Stark shift of 2,3-difluoropropene at 5 kV/cm

Treat 2,3-difluoropropene (SMILES C=C(F)CF), with the dihedral C–C–C–F near 120°, as a rigid rotor with principal axes a, b and c, ignoring nuclear spin and any torsion or inversion (whose tunnelling can average away a component of a real dipole). Its calculated dipole (B3LYP/def2-SVPD) is 1.02 D along the a axis, 2.03 D along the b axis and 1.22 D along the c axis. With no angular momentum about the field, a state is a function of the field's direction n = (x, y, z) in the frame (a, b, c). In GHz, with its rounded rotational constants, a coupling of 0.5034 per D·kV/cm and L = −i n×∇ on the unit sphere,

H = 8.64 L_x² + 3.88 L_y² + 2.98 L_z² − 2.57x − 5.11y − 3.07z.

Bound its lowest eigenvalue E, and how well 5 kV/cm orients the dipole. All claims are about this model, not about experiment.

Bounds, including derived ones and any figure marked "at least", are rounded outwards (lower ones down, upper ones up), and the field term's minimum is rounded down. Gaps and percentages come from the printed bounds.

The field term alone gives E ≥ −6.49168. To use the kinetic energy, take Barta's bound E ≥ min Hψ/ψ with ψ = exp(k·n). The linear part of this local energy is (6.86k_x − 2.57)x + (11.62k_y − 5.11)y + (12.52k_z − 3.07)z, and the rest is −8.64(n×k)_x² − 3.88(n×k)_y² − 2.98(n×k)_z². Cancelling the linear part, with k ≈ (0.375, 0.44, 0.245), proves E ≥ −2.72. The better choice k = (0.26, 0.34, 0.193) has

Hψ/ψ ≈ −0.7864x − 1.1592y − 0.6536z − 0.489x² + 0.5269xy + 0.3894xz − 0.5233y² + 1.1339yz − 1.2611z².

Add 1.572(x² + y² + z² − 1), which is zero, and complete the squares:

1.083(x + 0.2432y + 0.1798z − 0.3631)² + 0.9846(y + 0.5277z − 0.4915)² + 0.001733(z − 0.4308)² − 1.9529.

Done in exact fractions, this gives E ≥ −1.953.

From above, k = (0.33, 0.41, 0.23) has |⟨n⟩| = coth 2|k| − 1/(2|k|) = 0.3529673, with |k| = 0.5743692, and energy (0.3529673/0.5743692)(3.43·0.33² + 5.81·0.41² + 6.26·0.23² − 2.57·0.33 − 5.11·0.41 − 3.07·0.23). Hence E ≤ −1.2093.

For a convergent ladder, keep the spherical harmonics up to J, and within the rest replace the field term by its minimum, about −6.49168. That lowers H and leaves only shell J + 1 coupled; higher shells lie above 2.98(J + 2)(J + 3) − 6.49168. At J = 0 the coupled levels solve E = −2.57²/[3(0.368 − E)] − 5.11²/[3(5.128 − E)] − 3.07²/[3(6.028 − E)], and the bound is the least of all these.

J | lower | Ritz (upper) | gap/|E| | time
0 | −2.4 | 0 | 197% | 6 ms
1 | −1.228 | −1.182 | 3.8% | 5 ms
2 | −1.21770 | −1.21743 | 0.022% | 4 ms
3 | −1.2176623 | −1.2176616 | 5.7×10⁻⁵% | 6 ms
4 | −1.2176622 | −1.2176621 | 8.2×10⁻⁶% | 10 ms

So the exponentials miss E by 60% from below and 0.69% from above, and the ladder passes them at J = 1 and J = 2. Second-order perturbation theory, −(2.57²/6.86 + 5.11²/11.62 + 3.07²/12.52)/3 = −1.321, is too low by at least 0.10. Harmonic libration about the field, with quanta 6.459 and 10.10, gives half their sum less 6.49168, or 1.788, too high by at least 3.0. Taken alone, the dipole along a gives [−0.31071, −0.31070], the dipole along b gives [−0.71813, −0.71812] and the dipole along c gives [−0.24746, −0.24745]; their sum is too low by at least 0.058.

E is concave in the field, and its slope against the relative field is −√(2.57² + 5.11² + 3.07²)⟨cos⟩, for the angle between dipole and field. At 4.95 and 5.05 kV/cm it is at least −1.19513 and −1.24037, against at most −1.21766 midway. So (−1.19513 + 1.21766)/0.01 ≤ √(2.57² + 5.11² + 3.07²)⟨cos⟩ ≤ (−1.21766 + 1.24037)/0.01, and for 2,3-difluoropropene ⟨cos⟩ lies in [0.3470, 0.3499]. The last Ritz state has ⟨n⟩ = (0.206, 0.254, 0.142), uncertified, for a dipole along (0.396, 0.787, 0.473). The next eigenvalue of this H, 6.86 above E without a field, lies in [6.587999, 6.588000] by the last row's matrices, which is 7.80566 to 7.80567 above it.

Gaps and ratios use the printed bounds unless stated. Intermediate decimals and uncertified values are each rounded from full precision, but the libration estimate uses the printed ones. The comparisons with E use the table's best bounds, which are tighter than the worked exponentials'.